Classical Heisenberg spins on the simple cubic lattice, with J₁, J₂, J₃ and J₆

The infinite simple cubic lattice consists of the integer points (x, y, z), with metric R² = x² + y² + z². Each site has a classical unit vector S in three dimensions, and H = Σ J Sᵢ·Sⱼ, counting each pair once, with couplings labelled by symmetry class.

class | R² | example | pairs per site
1 | 1 | (0,0,0) to (1,0,0) | 3
2 | 2 | (0,0,0) to (1,1,0) | 6
3 | 3 | (0,0,0) to (1,1,1) | 4
6 | 6 | (0,0,0) to (2,1,1) | 12

Bound the ground-state energy per site, E₀, for (J₁, J₂, J₃, J₆) = (−12, 12, 6, −5), (−20, 3, −6, −2), (20, 7, 2, 1) and (20, 3, 4, 3).

Decimal bounds are rounded outwards (lower ones down, upper ones up). The field that saturates the spins is rounded up, and gaps come from the printed bounds.

The Luttinger–Tisza method relaxes |S| = 1 on every site to ⟨|S|²⟩ = 1 on average. The energy is then a quadratic form in Fourier modes, so E₀ ≥ min λ(k), where λ is Λ = ½ Σ J e^(ik·r), summed over the separations r. Here k·r = ux + vy + wz.
Λ = J₁(cos u + cos v + cos w) + 2J₂(cos u cos v + cos u cos w + cos v cos w) + 4J₃ cos u cos v cos w + 4J₆(cos 2u cos v cos w + cos u cos 2v cos w + cos u cos v cos 2w)

Symmetric points of the zone give:
k₁ = (0°, 0°, 0°): 3J₁ + 6J₂ + 4J₃ + 12J₆
k₂ = (180°, 0°, 0°): J₁ − 2J₂ − 4J₃ − 4J₆
k₃ = (180°, 180°, 0°): 4J₃ − J₁ − 2J₂ − 4J₆
k₄ = (180°, 180°, 180°): 6J₂ + 12J₆ − 3J₁ − 4J₃

For (−12, 12, 6, −5), in terms of each class's mean C = ⟨Sᵢ·Sⱼ⟩, the energy per site is E = −36C₁ + 72C₂ + 24C₃ − 60C₆ ≥ −192. A squared sum of the spins a, b, c, … of a cluster is never negative, and averaging it over the cluster's symmetry images constrains these means. Brackets give the classes of its pairs. Elaborate squares can do better than simple ones, but are listed only where they match the best bound from λ.
On the 5-site cluster a (−1,−1,−1), b (0,0,0), c (1,0,0), d (0,1,0), e (0,0,1) [bc, bd, be in class 1; cd, ce, de in 2; ab in 3; ac, ad, ae in 6], L₁ = ⟨|c + d + e − a − b|²⟩ = 5 − 6C₁ + 6C₂ + 2C₃ − 6C₆ ≥ 0.
On the octahedron a (0,0,0), b (0,1,0), c (1,1,0), d (0,0,1), e (1,0,1), f (1,1,1) [ab, ad, bc, cf, de, ef in 1; ac, ae, bd, bf, ce, df in 2; af, be, cd in 3], ⟨|a + b + c + d + e + f|²⟩ = 6 + 12C₁ + 12C₂ + 6C₃, so L₂ = 1 + 2C₁ + 2C₂ + C₃ ≥ 0.
On the sites of L₁, ⟨|2a + b − c − d − e|²⟩ = 8 − 6C₁ + 6C₂ + 4C₃ − 12C₆, so L₃ = 4 − 3C₁ + 3C₂ + 2C₃ − 6C₆ ≥ 0.
On the tetrahedron a (−1,−1,−1), b (1,0,0), c (0,1,0), d (0,0,1) [bc, bd, cd in 2; ab, ac, ad in 6], ⟨|b + c + d − a|²⟩ = 4 + 6C₂ − 6C₆, so L₄ = 2 + 3C₂ − 3C₆ ≥ 0. So E + 384/7 = 8L₁ + (48/7)L₂ + (4/7)L₃ + (20/7)L₄ ≥ 0.
In floating point, λ = 0, −40, 32, 24 at the symmetric points. A numerical search suggests the line k = (180°, q, 0). Along it, with t = cos q, λ = 40t² − 36t − 44, which is least at t = 9/20, where it is −521/10. The least found is −521/10, at k = (180°, 63.3°, 0°). A grid of N steps along each reciprocal period misses at most B(2π/N)²/8, where B sums bounds on Λ's second derivatives in those phases. With B = 612, the grids N = 8, 64, 8192 (refined only where needed, in interval arithmetic) have the least λ = −49.4558, −52.0817, −52.1000, and so prove E₀ ≥ −96.7, −52.82, −52.1001, in 0.4 s.
Coplanar spins at azimuth k·r on the site at r, with k = (180°, 63.3°, 0°), all at polar angle 90° (as whenever none is given), have C = (0.1497730, −1/3, −0.4493190, 0.1987416) and E ≤ −52.0999. So −52.1001 ≤ E₀ ≤ −52.0999. Relative to the size of the upper bound, the gaps were 269% (bonds), 5.3% (squares) and 0.00038% (Luttinger–Tisza, all from the grid and rounding). The lower bound used only ⟨|S|²⟩ = 1, so it holds for every mode. The uniform mode has eigenvalue 0, so at magnetization M, E ≥ −52.1001 + 52.1001M², and a field h ≥ 104.21, which adds −hM, saturates the spins.

For (−20, 3, −6, −2), E = −60C₁ + 18C₂ − 24C₃ − 24C₆ ≥ −126.
On (0,0,0), (1,1,0), (0,0,1) [ac in 1; ab in 2; bc in 3], ⟨|a + b − 2c|²⟩ = 6 − 4C₁ + 2C₂ − 4C₃, so L₅ = 3 − 2C₁ + C₂ − 2C₃ ≥ 0. So E + 90 = 4L₃ + 6L₅ + 36(1 − C₁) + 20(1 − C₃) ≥ 0.
Here λ = −90, 6, −2, 78 at the symmetric points. The least found is −90, at k₁.
Collinear spins with k = (0°, 0°, 0°) have C = (1, 1, 1, 1) and E = −90. So E₀ = −90. The gaps were 40% (bonds) and 0 (squares).

For (20, 7, 2, 1), E = 60C₁ + 42C₂ + 8C₃ + 12C₆ ≥ −122.
On (1,2,0), (0,0,1), (2,1,2) [all pairs in class 6], ⟨|a + b + c|²⟩ = 3 + 6C₆, so L₆ = 1 + 2C₆ ≥ 0.
On the square a (0,0,0), b (1,0,0), c (0,1,0), d (1,1,0) [ab, ac, bd, cd in 1; ad, bc in 2], ⟨|a + b + c + d|²⟩ = 4 + 8C₁ + 4C₂, so L₇ = 1 + 2C₁ + C₂ ≥ 0.
On a (0,0,0), b (1,0,0), c (0,1,0), d (1,1,0), e (0,0,1), f (1,0,1) [ab, ac, ae, bd, bf, cd, ef in 1; ad, af, bc, be, ce, df in 2; cf, de in 3], ⟨|2a + 2b + c + d + e + f|²⟩ = 12 + 28C₁ + 20C₂ + 4C₃, so L₈ = 3 + 7C₁ + 5C₂ + C₃ ≥ 0. So E + 32 = 6L₆ + 2L₇ + 8L₈ ≥ 0.
Here λ = 122, −6, −30, −14 at the symmetric points. A numerical search suggests the line k = (180°, 180°, q). Along it, with t = cos q, λ = 8t² − 8t − 30, which is least at t = 1/2, where it is −32. The least found is −32, at k = (180°, 180°, 60°).
Coplanar spins with k = (180°, 180°, 60°) have C = (−1/2, 0, 1/2, −1/2) and E = −32. So E₀ = −32. The gaps were 281% (bonds) and 0 (squares).

For (20, 3, 4, 3), E = 60C₁ + 18C₂ + 16C₃ + 36C₆ ≥ −130.
On the centred triangle a (0,1,−1), b (−1,−1,0), c (0,0,0), d (1,0,1) [ac, bc, cd in 2; ab, ad, bd in 6], ⟨|a + b − c + d|²⟩ = 4 − 6C₂ + 6C₆, so L₉ = 2 − 3C₂ + 3C₆ ≥ 0.
On the sites of L₁, ⟨|a + 2b + c + d + e|²⟩ = 8 + 12C₁ + 6C₂ + 4C₃ + 6C₆, so L₁₀ = 4 + 6C₁ + 3C₂ + 2C₃ + 3C₆ ≥ 0. So E + 46 = 6L₇ + 4L₉ + 8L₁₀ ≥ 0.
Here λ = 130, −14, −22, −22 at the symmetric points. A numerical search suggests the line k = (2q, 180°, q). Along it, with t = cos q, λ = −96t⁵ − 48t⁴ + 100t³ + 76t² − 46, which is least at t = 0. The least found is −46, at k = (180°, 180°, 90°).
Coplanar spins with k = (180°, 180°, 90°) have C = (−2/3, 1/3, 0, −1/3) and E = −46. So E₀ = −46. The gaps were 183% (bonds) and 0 (squares).